Free energy of the spin-½ Kitaev–Heisenberg model on the star (3.12.12) lattice at T = 6

The infinite star (3.12.12) lattice has sites A to F in each cell (x,y). With a bare letter meaning cell 0, the bonds of type 1 are the translates of A–B, C–D and E–F; those of type 2 are the translates of A–C, B–E(−1,0) and D–F; those of type 3 are the translates of A–F(0,−1), B–C and D–E. Each site has Pauli matrices X, Y, Z, and H is the sum of 2 XᵢXⱼ − YᵢYⱼ − ZᵢZⱼ over bonds of type 1, −XᵢXⱼ + 2 YᵢYⱼ − ZᵢZⱼ over bonds of type 2 and −XᵢXⱼ − YᵢYⱼ + 2 ZᵢZⱼ over bonds of type 3. Bound f = −T ln tr e^(−H/T) per site.

Bounds are rounded outwards (lower ones down, upper ones up). Gaps and their scale Δ come from the printed numbers, and Δ is rounded up.

Cover the lattice with copies of a tile of N sites. The product of their Gibbs states gives Nf ≤ −T ln tr e^(−H_tile/T) + ⟨cut bonds⟩ (Gibbs–Bogoliubov). For a lower bound, put bonds related by H's symmetries in one class, and divide each coupling in the tile by the share of its class that the tiles keep. H is then the mean of that tiling's symmetric images, and as f is concave in H, Nf is at least the scaled tile's free energy.

The tile 1 = A, 2 = B, 3 = C, 4 = D, 5 = E, 6 = F has the trace e^(2.05) + e^(1.73) + e^(1.73) + e^(1.58) + 2e^(1.57) + … ≈ 110.046, and the cut bonds average zero, so f ≤ −4.7008. Scaling 3–4 by 3 makes the trace e^(3.36) + e^(2.84) + e^(2.84) + 2e^(2.54) + 2e^(2.52) + … ≈ 212.14, so f ≥ −5.3573.

Now order the sites by y, then x, then letter. Give each a shield, a few earlier sites, and let h be its bonds to earlier sites. By strong subadditivity, f is at least the mean over sites of ⟨h⟩ − T[S(site and shield) − S(shield)]. Each term alone is at least −T ln λmax(R), where R is e^(−h/T) traced over the site.
A has the earlier neighbour F(0,−1), and R = 2.190. Its shield then grows by E(−1,0), F(1,−1), F(−1,0).
B has the earlier neighbours A, E(−1,0), and R has eigenvalues 2.050, 2.461 (×2), 2.585. Its shield then grows by F(1,−1), F(−1,0).
C has the earlier neighbours B, A, and R has eigenvalues 2.050, 2.461 (×2), 2.585. Its shield then grows by F(1,−1), F(−1,0).
D has the earlier neighbour C, and R = 2.190. Its shield then grows by F(1,−1), F(−1,0), F(2,−1).
E has the earlier neighbour D, and R = 2.190. Its shield then grows by F(1,−1), F(2,−1), F(−1,0).
F has the earlier neighbours E, D, and R has eigenvalues 2.050, 2.461 (×2), 2.585. Its shield then grows by F(−1,0), F(2,−1).
So −ln(2.190 × 2.585 × 2.585 × 2.190 × 2.190 × 2.585) gives f ≥ −5.21. The Markov entropy decomposition instead minimizes that mean over density matrices that agree wherever their images under H's symmetries overlap, with shields grown to k sites. Its gap to the best tiling's f ≤ −4.7008 is given relative to Δ = 0.731, the most that the best lower bound lets f lie below −T ln 2.
k | unknown averages | f ≥ | gap/Δ | time
1 | 7 | −4.9115 | 29% | 0.2 s
2 | 14 | −4.8921 | 26% | 0.2 s
3 | 162 | −4.8921 | 26% | 0.4 s
4 | 588 | −4.8892 | 26% | 2 s

These are some uncertified averages in the density matrices that attain those bounds, with a dash where none of them holds the sites.
average | k = 1 | k = 2 | k = 4
⟨XX⟩ on A, B | −0.285 | −0.285 | −0.283
⟨YY⟩ on A, B | 0.151 | 0.143 | 0.143
⟨XX⟩ on C, D | −0.338 | −0.342 | −0.338
⟨YY⟩ on C, D | 0.233 | 0.214 | 0.212
⟨XX⟩ on A, E(−1,0) | −0.347 | −0.048 | −0.047
⟨XX⟩ on F(0,−1), E(−1,0) | – | −0.009 | −0.008
⟨XX⟩ on D, F(1,−1) | – | −0.004 | −0.001
⟨XX⟩ on C, F(1,−1) | – | 0.009 | 0.0003

For comparison, the high-temperature series −T ln 2 − (9/2)T⁻¹ − T⁻² + (75/4)T⁻³ is no bound. It is set beside the bounds on f here.
T | k = 3 ≥ | tiles ≤ | series
24 | −16.825 | −16.781 | −16.823
12 | −8.694 | −8.604 | −8.689
6 | −4.893 | −4.700 | −4.850
3 | −3.406 | −2.986 | −2.996
3/2 | −3.087 | −2.305 | 1.071